A spin glass with unequal bonds on the square lattice, repeating every 20 sites

The infinite square lattice consists of the integer points (x, y), with metric R² = x² + y². Spins σ = ±1 have H = −Σ J σσ′, with bonds on the pairs at R² = 1. The couplings have periods (5,0) and (0,4). Counting x from 0 along each row, the rows y = 0 to 3 of a cell are abcde, fghij, klmno, pqrst. Two letters name a bond, which may cross into the next cell. Unless listed, J = 1.

Sample 1: J = −1 on ij, pt; J = −2 on kp; J = 2 on ab, af, bg, gh, in, kl, lm, lq, no; J = −3 on hm; J = 3 on ae, bc, di, pq, qr.
Sample 2: J = −1 on ab, de, mn; J = 2 on af, di, gh, lq; J = −3 on kl, pt, st; J = 3 on ae, ap, cr, fg, gl, hm, jo, kp, ns, rs.
Sample 3: J = −1 on ae, ch, cr, de, di, fg, gh, gl, hi, in, jo, no, rs; J = −2 on af; J = 2 on bc, ds, ej, et, fk, ij, kp, lm, mn, pq; J = −3 on lq; J = 3 on ap, cd, hm.
Sample 4: J = −1 on ae, bg, ds, gl, lm; J = 2 on ap, bc, cr, in; J = −3 on fg, pq; J = 3 on fk, qr, rs.

Bound each sample's ground-state energy per cell, E₀, over all configurations of the infinite lattice.

Per cell, E = −S + 2W, where S is the sum of the strengths |J|, and W is that sum over the broken (positive) terms. A loop with a negative product of J is frustrated: it must break a bond. If such loops are weighted so that those through each term add to at most its strength, their total weight is at most W. Those tried here repeat no letter, and loops must close in the infinite lattice.

Sample 1 has S = 62. Its shortest candidates have 4 terms (aetp, deji, ghml, hinm, ijon, klqp), and the best weights give W ≥ 6. Breaking ap, gl, hi, ij, kl in every cell would pay for these, but gives abqpte no break. Allowing up to 6 terms (24 candidates) gives 7.
The certificate puts weight 2 on klqp; 1 on aetp, deji, ghml, cdinmh, hinsrm. So E₀ ≥ −62 + 2·7 = −48.
Setting σ = +1 on the whole cell breaks hm, ij, kp, pt, so W = 7 and E₀ = −48. The shortest loops proved 86% of W. A ground state can break terms with spare strength only at zero density, and here these are ab, ae, af, bc, bg, bq, cr, di, ds, fg, fj, fk, gh, jo, ko, lm, no, ot, pq, qr, st.

Sample 2 has S = 70. Its shortest candidates have 4 terms (abgf, abqp, aetp, deji, fglk, hinm, klqp, kotp, mnsr, nots), and the best weights give W ≥ 7. Breaking bg, de, et, fk, mn, ot, pq in every cell would pay for these, but gives abchgf no break. Allowing up to 6 terms (30 candidates) gives 8.
The certificate puts weight 1 on abgf, aetp, deji, fglk, klqp, mnsr, nots, fglkoj. So E₀ ≥ −70 + 2·8 = −54.
Setting σ = −1 only on t breaks ab, de, et, kl, mn, ot, so W = 8 and E₀ = −54. The shortest loops proved 88% of W. Strength is spare on ae, af, ap, bc, bq, cd, ch, cr, di, ds, gh, gl, hi, hm, in, jo, kp, lm, lq, ns, pt, qr, rs, st.

Sample 3 has S = 59. Its shortest candidates have 4 terms (aetp, bcrq, cdih, dets, fjok, ijon, klqp, lmrq, mnsr, nots), and the best weights give W ≥ 7. Breaking ae, bq, ch, jo, kl, mr, st in every cell would pay for these, but gives afjetp no break. Allowing up to 6 terms (34 candidates) gives 8.
The certificate puts weight 1 on aetp, bcrq, cdih, dets, ijon, klqp, mnsr, fglqpk. So E₀ ≥ −59 + 2·8 = −43.
Setting σ = −1 only on f, h, k, l, m, n, r, and reversing all spins with each step of (5,0), breaks de, di, jo, kp, ns, pt, qr, so W = 8 and E₀ = −43. The shortest loops proved 88% of W. Strength is spare on ab, af, ap, bc, bg, cd, ds, ej, fj, fk, gh, hm, ij, ko, lm, lq, mn, ot.

Sample 4 has S = 54. Its shortest candidates have 4 terms (abqp, aejf, aetp, bchg, cdsr, dets, klqp, lmrq), and the best weights give W ≥ 5.
The certificate puts weight 1 on abqp, aejf, bchg, dets, lmrq. So E₀ ≥ −54 + 2·5 = −44.
Setting σ = −1 only on a, f, k, l, p, and reversing all spins with each step of (5,0), breaks ab, ae, bg, ds, lq, so W = 5 and E₀ = −44. Strength is spare on ap, bc, cd, cr, di, fg, fk, gl, hi, hm, ij, in, jo, kl, ko, kp, mn, no, ns, ot, pq, pt, qr, rs.

All this took 0.3 s, with the cell's loops already listed.